Infinite repulsion and resonating singlets on a bow tie

N electrons, at most one to a site, have the one-particle Hamiltonian T for each spin. Enclose the lowest eigenvalue E₀ for
  (a) T = (−c₁†c₂ − c₁†c₃ − c₂†c₃ − c₂†c₄ − c₂†c₅ − c₄†c₅ + h.c.) − 2c₂†c₂; N = 4
  (b) T = (−c₁†c₂ − 2c₁†c₃ − 2c₂†c₃ − 2c₂†c₄ − 2c₂†c₅ − c₄†c₅ + h.c.) − 8c₂†c₂ − 6c₃†c₃; N = 4
  (c) T = (c₁†c₂ − 2c₁†c₃ + 2c₂†c₃ − 4c₂†c₄ + 2c₂†c₅ + 2c₄†c₅ + h.c.) − 8c₂†c₂ − 6c₃†c₃ − 6c₄†c₄; N = 4
  (d) T = (−c₁†c₂ − c₁†c₃ − c₂†c₃ − c₂†c₄ − c₂†c₅ − c₄†c₅ + h.c.) + c₁†c₁ − 3c₂†c₂ + c₄†c₄; N = 4

(a) Let P remove double occupancy, so that the Hamiltonian is H = PTP, summed over spins. For b = Σ vᵢcᵢ, the positive operator bPb†, summed over spins, acts as 2Σ vᵢ²(1 − nᵢ) minus the cross terms of b†b (Brandt and Giesekus). With b = c₁ + c₂ + c₃, c₂ + c₄ + c₅, the vᵢ² add to (1, 2, 1, 1, 1), and
  H = Σ bPb† − 12 + 2n₁ + 2n₂ + 2n₃ + 2n₄ + 2n₅.
Filling the four sites with the smallest coefficients gives E₀ ≥ −12 + 8 = −4.

Apply every b† of both spins to the vacuum, and then P. Each Pb† annihilates the result, since Pb†P = Pb† and b†² = 0. Up to a common factor, each b†↑b†↓ places one singlet (i,j) = (c†ᵢ↑c†ⱼ↓ + c†ⱼ↑c†ᵢ↓)/√2 with amplitude vᵢvⱼ. Two coverings of the same sites form loops together, and overlap by (−½)^(N/2 − loops). Each row collects the coverings with the same empty sites:
empty sites | state | squared norm
1 | (2,3)(4,5) | 1
2 | (1,3)(4,5) | 1
3 | (1,2)(4,5) | 1
4 | (1,3)(2,5) | 1
5 | (1,3)(2,4) | 1
This state is not zero, the squares vanish on it, and it leaves only the costliest sites empty. The bounds meet, so E₀ = −4.

(b) With b = c₁ + c₂ + 2c₃, 2c₂ + c₄ + c₅, the vᵢ² add to (1, 5, 4, 1, 1), and
  H = Σ bPb† − 24 + 2n₁ + 2n₂ + 2n₃ + 2n₄ + 2n₅.
Filling the four sites with the smallest coefficients gives E₀ ≥ −24 + 8 = −16.

The projected product has the parts
empty sites | state | squared norm
1 | 2(2,3)(4,5) | 4
2 | 2(1,3)(4,5) | 4
3 | (1,2)(4,5) | 1
4 | 4(1,3)(2,5) | 16
5 | 4(1,3)(2,4) | 16
This state is not zero, the squares vanish on it, and it leaves only the costliest sites empty. The bounds meet, so E₀ = −16.

(c) With b = c₁ − c₂ + 2c₃, 2c₂ + 2c₄ − c₅, the vᵢ² add to (1, 5, 4, 4, 1), and
  H = Σ bPb† − 30 + 2n₁ + 2n₂ + 2n₃ + 2n₄ + 2n₅.
Filling the four sites with the smallest coefficients gives E₀ ≥ −30 + 8 = −22.

The projected product has the parts
empty sites | state | squared norm
1 | 4(2,3)(4,5) | 16
2 | −4(1,3)(4,5) | 16
3 | 2(1,2)(4,5) | 4
4 | −4(1,3)(2,5) | 16
5 | 8(1,3)(2,4) | 64
This state is not zero, the squares vanish on it, and it leaves only the costliest sites empty. The bounds meet, so E₀ = −22.

(d) With b = c₁ + c₂ + c₃, c₂ + c₄ + c₅, the vᵢ² add to (1, 2, 1, 1, 1), and
  H = Σ bPb† − 12 + 3n₁ + n₂ + 2n₃ + 3n₄ + 2n₅.
Filling the four sites with the smallest coefficients gives E₀ ≥ −12 + 8 = −4.

The projected product has the parts
empty sites | state | squared norm
1 | (2,3)(4,5) | 1
2 | (1,3)(4,5) | 1
3 | (1,2)(4,5) | 1
4 | (1,3)(2,5) | 1
5 | (1,3)(2,4) | 1
The squares vanish on this state. Its energy is the rest of H with every nᵢ = 1, less the empty sites' coefficients averaged by these norms: ⟨H⟩ = −1 − (2·3 + 1 + 2·2)/5 = −16/5 = −3.2.

Hence −4 ≤ E₀ ≤ −3.2, a gap of 67% of the trial energy's depth below the best single configuration (at −2). Numerically (uncertified) E₀ ≈ −3.3375, so the lower bound has 83% of the slack.